The dipole moment μ_z of quinolizinium from energy bounds alone

Quinolizinium, C₉H₈N⁺, has the SMILES c1cc[n+]2ccccc2c1, whose order numbers its heavy atoms. It is held planar, with these (y, z) in Å and their images under y → −y: C1 (−2.43, 0.70), C2 (−2.39, −0.72), C3 (−1.20, −1.37), N4 (0, −0.67), C8 (1.25, 1.40), C9 (0, 0.73). Hydrogens lie on the outer bisectors, with C–H = 1.09 Å. Ĥ is the Coulomb Hamiltonian of 8 of its 10 valence π electrons (60 electrons in all are frozen) in 8 orbitals: π₂² π₃² π₄² π₅² of Hartree–Fock (RHF) in 6-31G, and the lowest 4 of the 5 virtual π combinations closest to the STO-3G space. Its rounded integrals define a finite-basis problem, not the continuum one. Energies are in mEh, with totals counted from E(RHF) = −399.564 Eh. The Fock levels are π₂ −633 (18% each on C2 and C6), π₃ −611 (21% each on C10 and C8), π₄ −540 (22% each on C2 and C6), π₅ −477 (19% each on C10 and C8), π₆ −40 (24% on C9), π₇ −16, π₈ 78 (16% each on C3 and C5) and π₉ 190 (19% each on C1 and C7). Percentages are uncertified weights of orbitals on atoms and, below, of vectors in excitations i → a of the RHF determinant (only the largest are listed).

ψ is the lowest of 900 ¹A₁ states (in C₂v), and A is the dipole moment μ_z, Σqz over all charges q, about the centre of nuclear charge (in D). Operators are projected on these states. Enclose ⟨A⟩ in ψ from the concavity of the lowest energy of Ĥ + λA, using a sharp floor under the second level and these trial states, found anew at each λ in fixed orbitals: Ritz vectors in the Hartree–Fock determinant's Krylov spaces. Bounds are rounded outwards. Widths are taken from the printed bounds; other table entries, intermediate steps and diagnostics use unrounded values.

As exceptions, the worked example's bounds on ⟨A⟩, its δ, each λ* and ratios quoted in the text come from the printed numbers. The Ritz bound U is rounded up, and Temple's L down.

Shell by shell, RHF gives 2.014 (frozen electrons) + 2×0.759 (π₂) − 2×3.077 (π₃) + 2×1.655 (π₄) − 2×0.742 (π₅) ≈ −0.80. A's spectrum lies between A₋ = −33.9 and A₊ = 35.4. With ψ as a trial state, the lowest ¹A₁ level of Ĥ + λ(A + 0.8) obeys E₀(λ) ≤ E₀(0) + λ(⟨A⟩ + 0.8). So ⟨A⟩ is enclosed by a Ritz bound U ≥ E₀(0) and Temple's L = E − σ²/(β − E) ≤ E₀(±λ), where E and σ are a trial state's mean energy and spread. β is the second level (at λ = 0, 46% π₅ → π₇) rounded down, and is proved by an untimed Cholesky factorization after lifting the lowest state. λ is in mEh per D.

Krylov 4 (4 functions) has U = −76.56. At λ = 5, L = −78.520 − 26.828²/(202 + 78.520) ≈ −81.09, so ⟨A⟩ ≥ −0.8 + (−81.09 + 76.56)/5 ≈ −1.8. At λ = −5, L = −79.807 − 26.020²/(192 + 79.807) ≈ −82.30, so ⟨A⟩ ≤ −0.8 + (−76.56 + 82.30)/5 ≈ 0.4.
λ | E | σ | β | L | ⟨A⟩
−20 | −120.81 | 49.8 | 113 | −131.41 | ≤ 2.0
−10 | −88.25 | 31.3 | 173 | −91.99 | ≤ 0.8
−5 | −79.81 | 26.0 | 192 | −82.30 | ≤ 0.4
−2 | −77.24 | 24.5 | 199 | −79.42 | ≤ 0.7
−1 | −76.80 | 24.4 | 200 | −78.95 | ≤ 1.6
0 | −76.57 | 24.4 | 202 | −78.70 | –
1 | −76.54 | 24.5 | 202 | −78.71 | ≥ −3.0
2 | −76.72 | 24.9 | 203 | −78.94 | ≥ −2.0
5 | −78.52 | 26.8 | 202 | −81.09 | ≥ −1.8
10 | −85.70 | 33.0 | 192 | −89.62 | ≥ −2.2
20 | −115.93 | 53.0 | 140 | −126.92 | ≥ −3.4

Summed over excited states, the uncertified curvature −E₀″(0) is χ = 2×3.88²/322 (29% π₄ → π₆) + 2×1.64²/353 (32% π₂ → π₇) + 2×1.86²/408 (34% π₄ → π₈) + 2×3.59²/462 (55% π₃ → π₈) + … ≈ 0.218. If the uncertainty δ = U − L(0) = 2.14 and χ stayed constant, ±λ would give a width of 2δ/λ + χλ, which is least, 1.9, at λ* = √(4.28/0.218) ≈ 4.4. Of the actual 2.2, rounding aside, about 53% comes from curvature, 36% from the errors of L and the rest from the error of U. Upper bounds E cannot replace L: doing so at λ = ±0.05 would claim [−0.6761, −0.6657], and miss the true −0.6800.

For each trial space, trying round λ in a range set by λ*, the excitation gap and A's spread, and with the width in units of 0.116, the distance from RHF's −0.796 to the uncertified true −0.680:
trial | dimension | ms each | δ | λ* | best λ tried | lower | upper | width
RHF | 1 | <0.1 | 290 | 52 | ±20 | −31 | A₊ | 570
Krylov 2 | 2 | 1 | 38 | 19 | ±10 | −7 | 6 | 110
Krylov 4 | 4 | 2 | 2.1 | 4.4 | ±5 | −1.8 | 0.4 | 19
Krylov 6 | 6 | 3 | 0.17 | 1.2 | ±1 | −0.97 | −0.39 | 5.0
Krylov 8 | 8 | 4 | 0.025 | 0.48 | ±0.5 | −0.79 | −0.57 | 1.9
Krylov 12 | 12 | 5 | 0.00029 | 0.052 | ±0.05 | −0.692 | −0.668 | 0.21

From Krylov 4 to Krylov 12, δ shrinks 7200-fold and the width 92-fold. The RHF value, −0.7962, is first excluded by Krylov 8, and Krylov 12 proves that correlation in this space raises ⟨A⟩ by 0.104 to 0.129 D. ⟨A⟩ is negative, as Krylov 6 is the first to prove. Of the uncertified shift, 0.116, changes of occupation (chiefly π₄ −0.059, π₅ −0.080, π₆ +0.054, π₇ +0.079 and π₈ +0.047) supply 0.064. The other 0.052 is off-diagonal, A_pq times the density matrix, with its largest terms from π₅–π₇ (2×3.43×0.0171 ≈ 0.12), π₄–π₆ (2×3.44×(−0.0144) ≈ −0.099) and π₃–π₈ (2×2.71×0.00931 ≈ 0.050).